Order of two Bloch levels at k = (1/2, 0, 0) in a monoclinic lattice with space group P2/c

A particle in the infinite continuum has H = −∇² + V, with

V = 0.2 C₁ + 0.2 C₂ − 0.2 C₃
C₁ = cos x
C₂ = cos x cos y
C₃ = sin(x − z) sin y

The coordinates are the phases bᵢ·r of the cell's reciprocal basis, so ∇² = ∂x² + 0.5∂x∂z + 1.25∂y² + 1.5∂z², with energies in units of ħ²b₁²/2m. Reciprocal vectors G = (h, j, l) have integer entries, and |G|² = h² + 0.5hl + 1.25j² + 1.5l².

At Bloch vector k = (1/2, 0, 0), sector A is even under (x, y, z) → (x, −y, z + π) and (−x, −y, −z). Sector B is odd under (−x, −y, −z) and (−x, y, −z + π). Bound their lowest levels, E_A and E_B, and Δ = E_B − E_A.

Bounds are rounded outwards (lower ones down, upper ones up). Percentages and bounds on Δ come from the printed numbers.

Term by term V ≥ −(0.2×1 + 0.2×1 + 0.2×1) = −0.6, and subdividing the cell proves V ≥ v = −0.483.

Sector A has symmetrized waves of kinetic energy 0.25, 1.5, 2.25, …, of which ten are needed.

function | kinetic energy t | mean square
f₁ = cos(x/2) | 0.25 | 1/2
f₂ = cos(x/2) cos y | 1.5 | 1/4
f₃ = cos(3x/2) | 2.25 | 1/2
f₄ = sin(x/2 − z) sin y | 2.75 | 1/4
f₅ = sin(x/2 + z) sin y | 3.25 | 1/4
f₆ = cos(3x/2) cos y | 3.5 | 1/4
f₇ = sin(3x/2 − z) sin y | 4.25 | 1/4
f₈ = cos(5x/2) | 6.25 | 1/2
f₉ = cos(5x/2) cos y | 7.5 | 1/4
f₁₀ = sin(5x/2 − z) sin y | 7.75 | 1/4

C₁f₁ = (1/2) f₁ + (1/2) f₃
C₂f₁ = (1/2) f₂ + (1/2) f₆
C₃f₁ = (1/2) f₄ + (1/2) f₇
Vf₁ = 0.1 f₁ + 0.1 f₂ + 0.1 f₃ − 0.1 f₄ + 0.1 f₆ − 0.1 f₇
C₁f₃ = (1/2) f₁ + (1/2) f₈
C₂f₃ = (1/2) f₂ + (1/2) f₉
C₃f₃ = −(1/2) f₅ + (1/2) f₁₀
Vf₃ = 0.1 f₁ + 0.1 f₂ + 0.1 f₅ + 0.1 f₈ + 0.1 f₉ − 0.1 f₁₀

So f₁ has energy θ = 0.25 + 0.1 = 0.35, and squared couplings (after normalization) w₂ = 0.1²/2 = 0.005, w₃ = 0.1² = 0.01, w₄ = 0.1²/2 = 0.005, w₆ = 0.1²/2 = 0.005 and w₇ = 0.1²/2 = 0.005. Orthogonal to f₁ and f₃, H ≥ t + v ≥ 1.5 − 0.483 = 1.017. So E = 0.3322 is a lower bound if the Schur complement of H − E on f₁ and f₃ is nonnegative. Each other function lowers that by at most the product of its couplings over t + v − E, which leaves 1/2 × [[a, b], [b, c]], with
a = 0.0178 − 0.005/0.6848 − 0.005/1.9348 − 0.005/2.6848 − 0.005/3.4348 ≥ 0.00459
c = 1.9178 − 0.005/0.6848 − 0.005/2.4348 − 0.01/5.4348 − 0.005/6.6848 − 0.005/6.9348 ≥ 1.90513
|b| = |0.1 − 0.005/0.6848| ≤ 0.0927
As a > 0 and ac ≥ b², E_A ≥ 0.3322. From above, f₁ + u f₃ has energy (0.35 + 0.2 u + 2.25 u²)/(1 + u²), and u = −0.052 gives E_A ≤ 0.3448.

Sector B starts at t = 0.25, 1.5, 2.25, …, of which ten are needed.

function | t | mean square
g₁ = sin(x/2) | 0.25 | 1/2
g₂ = sin(x/2) cos y | 1.5 | 1/4
g₃ = sin(3x/2) | 2.25 | 1/2
g₄ = cos(x/2 − z) sin y | 2.75 | 1/4
g₅ = cos(x/2 + z) sin y | 3.25 | 1/4
g₆ = sin(3x/2) cos y | 3.5 | 1/4
g₇ = cos(3x/2 − z) sin y | 4.25 | 1/4
g₈ = sin(5x/2) | 6.25 | 1/2
g₉ = sin(5x/2) cos y | 7.5 | 1/4
g₁₀ = cos(5x/2 − z) sin y | 7.75 | 1/4

C₁g₁ = −(1/2) g₁ + (1/2) g₃
C₂g₁ = −(1/2) g₂ + (1/2) g₆
C₃g₁ = (1/2) g₄ − (1/2) g₇
Vg₁ = −0.1 g₁ − 0.1 g₂ + 0.1 g₃ − 0.1 g₄ + 0.1 g₆ + 0.1 g₇
C₁g₃ = (1/2) g₁ + (1/2) g₈
C₂g₃ = (1/2) g₂ + (1/2) g₉
C₃g₃ = (1/2) g₅ − (1/2) g₁₀
Vg₃ = 0.1 g₁ + 0.1 g₂ − 0.1 g₅ + 0.1 g₈ + 0.1 g₉ + 0.1 g₁₀

Here θ = 0.25 − 0.1 = 0.15, and w₂ = 0.1²/2 = 0.005, w₃ = 0.1² = 0.01, w₄ = 0.1²/2 = 0.005, w₆ = 0.1²/2 = 0.005 and w₇ = 0.1²/2 = 0.005. Keeping g₁ and g₃, with E = 0.1335 below 1.5 − 0.483:
a = 0.0165 − 0.005/0.8835 − 0.005/2.1335 − 0.005/2.8835 − 0.005/3.6335 ≥ 0.00538
c = 2.1165 − 0.005/0.8835 − 0.005/2.6335 − 0.01/5.6335 − 0.005/6.8835 − 0.005/7.1335 ≥ 2.10573
|b| = |0.1 + 0.005/0.8835| ≤ 0.10566
As a > 0 and ac ≥ b², E_B ≥ 0.1335. From above, g₁ + u g₃ has energy (0.15 + 0.2 u + 2.25 u²)/(1 + u²), and u = −0.048 gives E_B ≤ 0.1453.

So far −0.2113 ≤ Δ ≤ −0.1869, which already puts B lower. Now let P project on a sector's n functions of least kinetic energy, listed above or not. Ritz's upper bound ignores the rest. Schur's lower bound keeps the couplings to them, but lowers V to −0.483 among them. Aronszajn's lowers W = V + 0.483 ≥ 0 to WP(PWP)⁻¹PW, and also bounds the second level, which Temple's inequality needs.

sector | n | Ritz (upper) | Schur | Aronszajn | Temple | (upper − best lower)/splitting | time
A | 1 | 0.350 | 0.329 | 0.330 | 0.306 | 10% | 4 ms
A | 3 | 0.3412 | 0.3355 | 0.3356 | 0.3297 | 2.8% | 4 ms
A | 7 | 0.336596 | 0.336570 | 0.336570 | 0.336469 | 0.013% | 4 ms
A | 16 | 0.336585 | 0.336571 | 0.336571 | 0.336511 | 0.0070% | 5 ms
A | 36 | 0.33657248 | 0.33657241 | 0.33657241 | 0.33657183 | 3.5×10⁻⁵% | 7 ms
B | 1 | 0.150 | 0.132 | 0.133 | 0.116 | 8.5% | 4 ms
B | 3 | 0.1409 | 0.1351 | 0.1352 | 0.1282 | 2.8% | 4 ms
B | 7 | 0.135939 | 0.135912 | 0.135913 | 0.135803 | 0.013% | 4 ms
B | 16 | 0.135928 | 0.135913 | 0.135913 | 0.135848 | 0.0075% | 5 ms
B | 36 | 0.13591441 | 0.13591433 | 0.13591433 | 0.13591369 | 4.0×10⁻⁵% | 7 ms

Hence −0.20065815 ≤ Δ ≤ −0.20065800, and B is lower. Among all the levels at this k (uncertified), E_A is band 2 and E_B is band 1.

First-order perturbation theory gives Δ = −0.2. Second order gives 0.35 − 0.005/1.25 − 0.01/2 − 0.005/2.5 − 0.005/3.25 − 0.005/4 ≈ 0.33621 for A, which is provably too low, by about 0.18% of |Δ|. For B it gives 0.15 − 0.005/1.25 − 0.01/2 − 0.005/2.5 − 0.005/3.25 − 0.005/4 ≈ 0.13621, which is provably too high, by about 0.15% of |Δ|.

Against E_A ≈ 0.33657242 (from a more precise calculation), at n = 7 the Ritz value, 0.33659521, is 0.00002279 too high and the Schur bound, 0.33657045, is 0.00000197 too low. The omitted part of the state has mean kinetic energy 7.0 and mean potential 0.05 (uncertified), where the bound assumes −0.483. Giving every omitted function the least of their kinetic energies, 5.25, makes the Schur bound 0.33655975, which multiplies its error by 6.4. Using the floor −0.6 instead makes the Schur bound 0.33656997, which multiplies its error by 1.2.